Weighted Anderson clusters for a spin-(½, ½, 1, ½, ½) Heisenberg strip with five sites, one square and one pentagon per cell

Each cell n ∈ ℤ has spins aₙ, bₙ, cₙ, dₙ and fₙ of lengths ½, ½, 1, ½ and ½ (ħ = 1), and

H = Σₙ [aₙ·bₙ + dₙ·fₙ + aₙ·cₙ + cₙ·fₙ + bₙ·dₙ + cₙ·aₙ₊₁ + fₙ·cₙ₊₁].

Bound the ground-state energy per cell, e, by sharing each coupling among its copies in a finite cluster, equally and then optimally.

Gaps come from the printed, rounded bounds.

If the translates of K add up to H, then e is at least K's lowest level. All bounds are verified and rounded outwards. On the consecutive sites f₁, a₂, b₂, c₂, d₂, f₂, a₃ (written f₁…a₃), equal shares give

K = a₂·b₂ + d₂·f₂ + a₂·c₂ + c₂·f₂ + b₂·d₂ + c₂·a₃ + f₁·c₂.

The sectors of K begin at −3.983 for total spin 0 (9 multiplets), −3.851 for 1 (19), −2.474 for 2 (15), −0.375 for 3 (6) and 2.75 for 4 (1). So e ≥ −3.983.

On a₁…c₂, equal shares give

K = (1/2) (a₁·b₁ + a₂·b₂ + a₁·c₁ + a₂·c₂) + d₁·f₁ + c₁·f₁ + b₁·d₁ + c₁·a₂ + f₁·c₂.

The lowest sectors of K begin at −3.769 for total spin 0 (19 multiplets), −3.9582 for 1 (43), −3.556 for 2 (40) and −2.484 for 3 (22). So e ≥ −3.959.

The lowest multiplet has ⟨a₁·b₁⟩ = −0.003 and ⟨a₂·b₂⟩ = −0.26; ⟨a₁·c₁⟩ = −0.88 and ⟨a₂·c₂⟩ = −0.62. To first order, moving part of a positive coupling to a copy with a higher mean raises the level. Optimizing and rounding gives

K = 0.75 a₁·b₁ + 0.25 a₂·b₂ + d₁·f₁ + 0.25 a₁·c₁ + 0.75 a₂·c₂ + c₁·f₁ + b₁·d₁ + c₁·a₂ + f₁·c₂.

The lowest sectors of K begin at −3.780 for total spin 0, −3.875 for 1, −3.836 for 2 and −2.596 for 3. So e ≥ −3.875. This cluster's −3.873 in the table below uses the shares before rounding.

Matrix-product states of bond dimension χ give e ≤ −2.966 (χ = 2), −3.514 (χ = 4), −3.585 (χ = 8), −3.642 (χ = 16) and −3.644 (χ = 32 to 48). For 11 of the 24 clusters tried, picked by their results, the table has the lower bound with equal shares, that level's total spin, and the bound with optimized shares. A gap is the distance to −3.644 as a fraction of |e| ≈ 3.644.

cluster | spins | states | equal shares | total spin | gap | optimized | gap | time
f₁…a₃ | 7 | 192 | −3.983 | 0 | 9.3% | −3.983 | 9.3% | 0.02 s
d₁…a₃ | 8 | 384 | −4.077 | ½ | 12% | −3.901 | 7.1% | 0.03 s
f₁…b₃ | 8 | 384 | −4.077 | ½ | 12% | −3.901 | 7.1% | 0.02 s
a₁…c₂ | 8 | 576 | −3.959 | 1 | 8.6% | −3.873 | 6.3% | 0.04 s
b₁…d₂ | 8 | 576 | −4.006 | 1 | 9.9% | −4.006 | 9.9% | 0.01 s
c₁…f₂ | 8 | 576 | −3.959 | 1 | 8.6% | −3.873 | 6.3% | 0.04 s
c₁…a₃ | 9 | 1152 | −3.903 | ½ | 7.1% | −3.844 | 5.5% | 0.08 s
a₁…f₂ | 10 | 2304 | −4.082 | 0 | 12% | −3.832 | 5.2% | 0.09 s
a₁…a₃ | 11 | 4608 | −3.887 | ½ | 6.7% | −3.791 | 4.0% | 0.1 s
f₁…a₄ | 12 | 9216 | −3.780 | 0 | 3.7% | −3.720 | 2.1% | 0.3 s
d₁…a₄ | 13 | 18432 | −3.894 | ½ | 6.9% | −3.720 | 2.1% | 0.9 s

So −3.720 ≤ e ≤ −3.644. The lower bound comes from the row f₁…a₄, whose shares are listed below. The cluster b₁…d₂, which cuts a₁·b₁, a₁·c₁, f₀·c₁ on the left and d₂·f₂, c₂·f₂, c₂·a₃ on the right, leaves an optimized gap of 0.362, which is 1.6 times the 0.229 of a₁…c₂, which cuts c₀·a₁, f₀·c₁ on the left and c₂·f₂, b₂·d₂, c₂·a₃ on the right.

On f₁…a₄, the rounded shares below, listed from left to right, prove e ≥ −3.720. At the optimum, some state of the lowest level gives all copies of a term one mean. The means are uncertified.

term | copies' means at equal shares | new shares | common mean at the optimum | trial state
aₙ·bₙ | −0.41, −0.27 | 0.39, 0.61 | −0.102 | −0.098
dₙ·fₙ | −0.27, −0.41 | 0.61, 0.39 | −0.102 | −0.098
aₙ·cₙ | −0.59, −0.50 | 0.36, 0.64 | −0.676 | −0.659
cₙ·fₙ | −0.50, −0.59 | 0.64, 0.36 | −0.676 | −0.659
bₙ·dₙ | −0.41, −0.41 | 0.5, 0.5 | −0.708 | −0.716
cₙ·aₙ₊₁ | −0.71, −0.90 | 0.67, 0.33 | −0.728 | −0.708
fₙ·cₙ₊₁ | −0.90, −0.71 | 0.33, 0.67 | −0.728 | −0.708

With coupling J on fₙ·cₙ₊₁, the cluster a₁…c₂ has these rounded best shares. The upper bounds use χ ≤ 16.

J | equal-share bound | shares of aₙ·bₙ | aₙ·cₙ | e ≥ | e ≤
0.25 | −3.450 | 0.8, 0.2 | 0.4, 0.6 | −3.387 | −3.205
0.5 | −3.596 | 0.75, 0.25 | 0.25, 0.75 | −3.527 | −3.327
1.5 | −4.376 | 0.75, 0.25 | 0.25, 0.75 | −4.285 | −4.023
2 | −4.822 | 0.75, 0.25 | 0.25, 0.75 | −4.727 | −4.443